Is there a complete gap above band 3 of a hexagonal lattice with plane group p31m?

An atom in the infinite continuum has H = −∇² + V with

V = 0.6 [cos x + cos y + cos(x − y)] − 0.5 [sin(2x − y) − sin(x − 2y) − sin(x + y)] − 0.4 [cos 2x + cos 2y + cos(2x − 2y)] − 0.1 [cos(3x − 2y) + cos(3x − y) + cos(2x − 3y) + cos(2x + y) + cos(x − 3y) + cos(x + 2y)].

The coordinates are the phases bᵢ·r of the cell's reciprocal basis, so ∇² = ∂x² + ∂x∂y + ∂y², with energies in units of ħ²b₁²/2m. Reciprocal vectors G = (h, j) have integer entries, and |G|² = h² + hj + j². Bound Δ = min E₄(k) − max E₃(k), over the whole Brillouin zone of the primitive cell.

Bounds are rounded outwards (lower ones down, upper ones up), and squared distances are rounded up. Percentages and bounds on Δ come from the printed numbers, unless marked “before rounding” or “by slope”.

Term by term V ≥ −(0.6×3 + 0.5×3 + 0.4×3 + 0.1×6) = −5.1, and subdividing the cell proves V ≥ v = −2.11. Treated as separate oscillators (uncertified), the wells give Δ ≈ 2.1.

well at (in units of π) | per primitive cell | V | curvatures κ | quanta √(2κ) | lowest level
(0, 1.15) | 3 | −2.11 | 2.11, 3.77 | 2.05, 2.75 | 0.29
(0, 0) | 1 | 0 | 3.60, 3.60 | 2.68, 2.68 | 2.68

Symmetry and time reversal leave 1/12 of the zone, a triangle with corners Γ = (0, 0), M = (1/2, 0) and K = (1/3, 1/3), where |k|² ≤ 1/3. Plane waves up to a cutoff give upper bounds. On the rest H(k) ≥ d(G) = (|G| − |k|max)² − 2.11. If every d exceeds 1.2, subtracting Σ V|G⟩⟨G|V/(d − 1.2) over them (Schur) gives a lower matrix, whose levels below 1.2 are lower bounds at every k. Where a coarse search puts the edges, the two matrices give:

G² up to | waves | least d | E₃ at Γ | E₄ at Γ
3 | 13 | (√4 − 0.577)² − 2.11 ≈ −0.1 | ≤ 0.182, no lower bound | ≤ 0.601, no lower bound
4 | 19 | (√7 − 0.577)² − 2.11 ≈ 2.2 | [−0.146, 0.120] | [0.335, 0.590]
13 | 55 | (√16 − 0.577)² − 2.11 ≈ 9.6 | [0.07584, 0.07624] | [0.547895, 0.547993]
27 | 97 | (√28 − 0.577)² − 2.11 ≈ 20.1 | [0.076016, 0.076019] | [0.547930, 0.547933]

With 97 waves, the symmetry points and corners show that Δ ≤ 0.548 − 0.076 = 0.472:

k | levels for V = 0 | lower bands, roughly | E₃ | E₄
Γ | 0, 1 (×6) | −0.49, 0.08 | [0.076, 0.077] | [0.547, 0.548]
M | 1/4 (×2), 3/4 (×2) | −0.37, −0.22 | [0.052, 0.053] | [0.875, 0.876]
K | 1/3 (×3), 4/3 (×3) | −0.30, −0.30 | [0.032, 0.033] | [1.105, 1.106]

In between, use that H(k) − |k|² is affine in k. Cut the domain into six cells and freeze the three lowest states of each centre. Their top Ritz value is at least E₃ and convex in k, so the corners prove E₃ ≤ 0.105:

corners | top Ritz value there
Γ, (1/8, 0), (1/12, 1/12) | 0.105, 0.078, 0.078
(1/12, 1/12), (1/4, 0), (1/6, 1/6) | 0.083, 0.084, 0.071
(1/8, 0), (1/4, 0), (1/12, 1/12) | 0.077, 0.074, 0.085
(1/6, 1/6), (1/3, 1/12), K | 0.078, 0.075, 0.071
(1/4, 0), M, (1/6, 1/6) | 0.078, 0.085, 0.095
(1/3, 1/12), M, K | 0.065, 0.093, 0.087

For E₄, cut the domain afresh, and in each cell add to the lower matrix a large multiple of the projector on the centre's three lowest states. That has rank three, so the least eigenvalue μ is still at most E₄. For any point c, μ − |k − c|² is concave in k, so its least value at the corners bounds the whole cell. With rounded entries this gives E₄ ≥ 0.534:

corners | μ there | c | squared distance to c | least difference
Γ, (1/8, 0), (1/24, 1/24) | 0.534, 0.595, 0.566 | Γ | 0, 0.016, 0.006 | 0.534
(1/24, 1/24), (1/8, 0), (1/12, 1/12) | 0.564, 0.600, 0.618 | (1/24, 1/24) | 0, 0.006, 0.006 | 0.564
(1/12, 1/12), (1/4, 0), (1/6, 1/6) | 0.614, 0.710, 0.767 | (1/12, 1/12) | 0, 0.021, 0.021 | 0.614
(1/8, 0), (1/4, 0), (1/12, 1/12) | 0.601, 0.720, 0.612 | (1/8, 0) | 0, 0.016, 0.006 | 0.601
(1/6, 1/6), M, K | 0.764, 0.821, 1.068 | (0.22, 0.14) | 0.003, 0.059, 0.073 | 0.761
(1/4, 0), M, (1/6, 1/6) | 0.721, 0.866, 0.746 | (1/4, 0) | 0, 0.063, 0.021 | 0.721

Conversely, E₃ ≥ 0.0760169 at Γ and E₄ ≤ 0.5479323 there too, so Δ ≤ 0.4719154. The slack is the distance to that, as a share of its size. Now bisect the worst cell repeatedly, each half keeping its parent's bound if that is better. Here the corner values and distances aren't rounded. For comparison, the last column uses only that √(E + 2.11) has slope at most 1 in k, with at least as many cells.

cells | max E₃ ≤ | min E₄ ≥ | Δ ≥ | slack | time | Δ ≥, by slope
1 + 1 | 0.258 | 0.431 | 0.173 | 63% | 18 ms | −1.434
6 + 6 | 0.105 | 0.534 | 0.429 | 9.1% | 0.1 s | −0.261
24 + 24 | 0.0777 | 0.5479 | 0.4702 | 0.36% | 0.6 s | 0.178
100 + 24 | 0.0760190 | 0.5479308 | 0.4719118 | 0.00076% | 1.1 s | 0.355

So 0.4719118 ≤ Δ ≤ 0.4719154, and the gap is complete. Before rounding, the cutoff's uncertainty in the two levels behind the upper bound makes up 86% of this interval. Discarding the cells whose bounds rule them out puts the maximum within 0.0074 of Γ and the minimum within 0.0012 of Γ, up to symmetry. The oscillator estimate is about 4.4 times the gap.

The same proof at other depths gives:

V scaled by | max E₃ | min E₄ | Δ
0.25 | [0.814, 0.815] | [0.818, 0.819] | [0.003, 0.005]
0.5 | [0.594, 0.595] | [0.786, 0.787] | [0.191, 0.193]
0.75 | [0.346, 0.347] | [0.670, 0.671] | [0.323, 0.325]
1 | [0.0760169, 0.0760190] | [0.5479308, 0.5479323] | [0.4719118, 0.4719154]